Beyond T2 with three-electron density matrices: H₂GeO, (8e, 8o)

The model geometry is planar C2v, with these bond lengths in Å: Ge–O 1.63; each Ge–H 1.54. Angle: H1–Ge–H2 114°. H is the Coulomb Hamiltonian of 8 electrons in the 8 natural orbitals of a ¹A₁ CASSCF/cc-pVDZ solution, with 17 inner orbitals (9 a₁, 1 a₂, 3 b₁, 4 b₂) kept full. This finite model is defined by its integrals in double precision, and its lower bounds say nothing about the continuum.

Orbitals (C2v labels; main atomic weights):
1 (a₁): σ(Ge–O, Ge–H); Ge 4s 50%, H 1s 39%
2 (b₂): σ(Ge–H); H 1s 62%, Ge 4p 34%
3 (a₁): σ(Ge–O); O 2p 68%, Ge 4p 20%
4 (b₁): π(Ge–O); O 2p 72%, Ge 4p 27%
5 (b₁): π*(Ge–O); Ge 4p 65%, O 2p 27%
6 (a₁): σ*(Ge–O, Ge–H); Ge 4s 45%, H 1s 27%
7 (a₁): σ*(Ge–O, Ge–H); Ge 4p 47%, H 1s 23%, non-valence 19%
8 (b₂): σ*(Ge–H); Ge 4p 52%, H 1s 36%

The determinant Φ with occupations |22220000⟩ lies at −2151.2907 hartree. E is H's lowest singlet eigenvalue, in millihartree (mEh) from there, and −E will be called the correlation energy. How much of the gap that the two-electron conditions leave do the four three-electron conditions close, and which of them matter?

Energy bounds are rounded outwards (lower ones down, upper ones up). The gaps and percentages that follow come from the printed numbers, except the last sentence's shares, which are rounded to add up to 100%.

⟨H⟩ is linear in the one- and two-electron density matrices (the moments), so its minimum under conditions that every state obeys is a lower bound, here certified in interval arithmetic. The minimizing moments are called the optimum. With annihilators a, occupations n = a†a and their total N, ⟨B†B⟩ ≥ 0 for any linear combination B of monomials aa (D), a†a† (Q) or a†a (G). For aaa (T1) or a†aa (T2), the three-electron terms cancel in ⟨B†B + BB†⟩ ≥ 0. The moments are spin-invariant, and obey the sum rules ⟨X(N − 8)⟩ = ⟨XS_z⟩ = 0 for X = 1 or a†a.

Full CI (492 ¹A₁ functions) gives a state Ψ with the leading weights |22220000⟩ 0.920, |22202000⟩ 0.027, |22111100⟩ 0.014, |11220101⟩ 0.0047, |22020200⟩ 0.0047, |22111010⟩ 0.0039. Ψ proves E ≤ −110.7647 and is numerically exact, so a lower bound's gap to that is its own slack. With two-electron moments alone:
conditions | E ≥ | gap | gap over −E | seconds
DQG | −122.03 | 11.2653 | 10% | 0.4
DQG+T1 | −114.57 | 3.8053 | 3.4% | 0.8
DQG+T1+T2 | −111.298 | 0.5333 | 0.48% | 3.6

T1 and T2 each ask only that a sum of two squares be positive. With three-electron moments as further unknowns, each square can be held positive alone: ⟨B†B⟩ ≥ 0 for B of type aaa (D3) and a†a†a† (Q3), which add up to T1, and a†aa (E3) and a†a†a (F3), which add up to T2. The sum rules, now also with X = a†a†aa, tie the 56 electron triples to the 28 pairs. The unknowns grow from 352 to 4,488, and the new conditions are matrices of these sizes, by spatial symmetry.
operators | a₁ | a₂ | b₁ | b₂
D3, Q3, spin 1/2 | 52 | 32 | 42 | 42
D3, Q3, spin 3/2 | 12 | 16 | 14 | 14
E3, F3, spin 1/2 | 160 | 96 | 128 | 128
E3, F3, spin 3/2 | 64 | 48 | 56 | 56

Each line below adds some of them to DQG+T1+T2. An eigenvalue is the least value of a condition's mean square over B with coefficients of norm 1, and the last column has those below −10⁻⁵ of the conditions left out, at the optimum found. That optimum is uncertified. Its three-electron moments do not enter ⟨H⟩ and need not be unique, so one violated inequality can sometimes be mended at no cost, even where the whole condition cannot.
added | E ≥ | gap over −E | share of the DQG+T1+T2 gap closed | seconds | eigenvalues
D3 and Q3 | −111.297 | 0.48% | 0.2% | 97 | E3 −0.0042, F3 −0.0043
E3 | −110.8848 | 0.11% | 77% | 104 | Q3 −0.00072, F3 −0.0011
F3 | −110.8862 | 0.11% | 77% | 99 | D3 −0.00053, Q3 −0.00002, E3 −0.00078
E3 and F3 | −110.7866 | 0.020% | 96% | 113 | Q3 −0.00002
all four | −110.7846 | 0.018% | 96% | 102 | –

With D3 and Q3, the optimum violates F3, for example on orbitals 1 [σ(Ge–O, Ge–H)] and 4 [π(Ge–O)]. For B = a†₁↑a†₄↑a₄↓, B†B = (1−n₁↑)(1−n₄↑)n₄↓ = n₄↓ − n₁↑n₄↓ − n₄↑n₄↓ + n₁↑n₄↑n₄↓ has the mean 0.0001 in Ψ, but −0.0002 in that optimum. T2 lets this pass, because the optimum's ⟨BB†⟩ is about 0.0096, which makes up for it. Imposing this inequality alone gains next to nothing.

With E3, the optimum violates F3, for example on orbitals 1 [σ(Ge–O, Ge–H)], 3 [σ(Ge–O)] and 4 [π(Ge–O)]. Take B₁ = a†₁↑a†₄↑a₃↓ and B₂ = a†₁↑a†₃↑a₄↓.
rounded mean of | Ψ | optimum
B₁†B₁ = (1−n₁↑)n₃↓(1−n₄↑) = n₃↓ − n₁↑n₃↓ − n₃↓n₄↑ + n₁↑n₃↓n₄↑ | 0.00024 | 0.00016
B₂†B₂ = (1−n₁↑)(1−n₃↑)n₄↓ | 0.00011 | −0.00002
B₁†B₂ = −(1−n₁↑)a†₃↑a†₃↓a₄↓a₄↑ | −0.00003 | −0.00018
The last column's −0.00002 for B₂ is already impossible, and the cross term makes it worse. For B = B₁ + B₂, ⟨B†B⟩ = 0.00016 − 0.00002 − 2×0.00018 = −0.00022, against 0.00029 in Ψ. T2 lets this pass, because the optimum's ⟨BB†⟩ is about 0.035, which makes up for it. Imposing this 2×2 block alone gains next to nothing.

With F3, the optimum violates E3, for example on orbitals 6, 7 [σ*(Ge–O, Ge–H)] and 8 [σ*(Ge–H)]. Take B₁ = a†₈↓a₈↑a₇↑ and B₂ = a†₇↓a₇↑a₆↑.
rounded mean of | Ψ | optimum
B₁†B₁ = n₇↑n₈↑(1−n₈↓) = n₇↑n₈↑ − n₇↑n₈↑n₈↓ | 0.00004 | −0.00001
B₂†B₂ = n₆↑n₇↑(1−n₇↓) | 0.00015 | −0.00002
B₁†B₂ = −n₇↑a†₇↓a†₈↑a₈↓a₆↑ | 0.00002 | −0.00009
The last column's −0.00002 for B₂ is already impossible, and the cross term makes it worse. For B = B₁ + B₂, ⟨B†B⟩ = −0.00001 − 0.00002 − 2×0.00009 = −0.00021, against 0.00023 in Ψ. T2 lets this pass, because the optimum's ⟨BB†⟩ is about 0.011, which makes up for it. Imposing this 2×2 block alone gains next to nothing.

The optima can be compared with Ψ. In this selection, n with no arrow counts both spins, and S is an orbital's spin.
rounded mean of | Ψ | all four | DQG+T1+T2 | DQG
n₁ | 1.984 | 1.984 | 1.983 | 1.976
n₂ | 1.969 | 1.969 | 1.969 | 1.968
n₃ | 1.960 | 1.960 | 1.959 | 1.956
n₄ | 1.921 | 1.921 | 1.921 | 1.911
n₅ | 0.079 | 0.079 | 0.079 | 0.089
n₆ | 0.051 | 0.051 | 0.053 | 0.058
n₇ | 0.020 | 0.020 | 0.021 | 0.024
n₈ | 0.015 | 0.015 | 0.015 | 0.019
a†₅↑a†₅↓a₄↓a₄↑ | −0.164 | −0.164 | −0.164 | −0.170
a†₆↑a†₆↓a₃↓a₃↑ | −0.070 | −0.070 | −0.072 | −0.074
a†₆↑a†₆↓a₂↓a₂↑ | −0.060 | −0.060 | −0.060 | −0.063
S₄·S₅ | −0.012 | −0.012 | −0.012 | −0.011
S₃·S₆ | −0.009 | −0.009 | −0.009 | −0.010

So −110.7846 ≤ E ≤ −110.7647. The three-electron conditions divide the gap by about 0.5333/0.0199 = 27, for 28 times the run time. What is left is the sum of the certificate's squares in Ψ. In the one found, before rounding, F3 holds 47%, E3 holds 46%, Q3 holds 5% and the others 2%.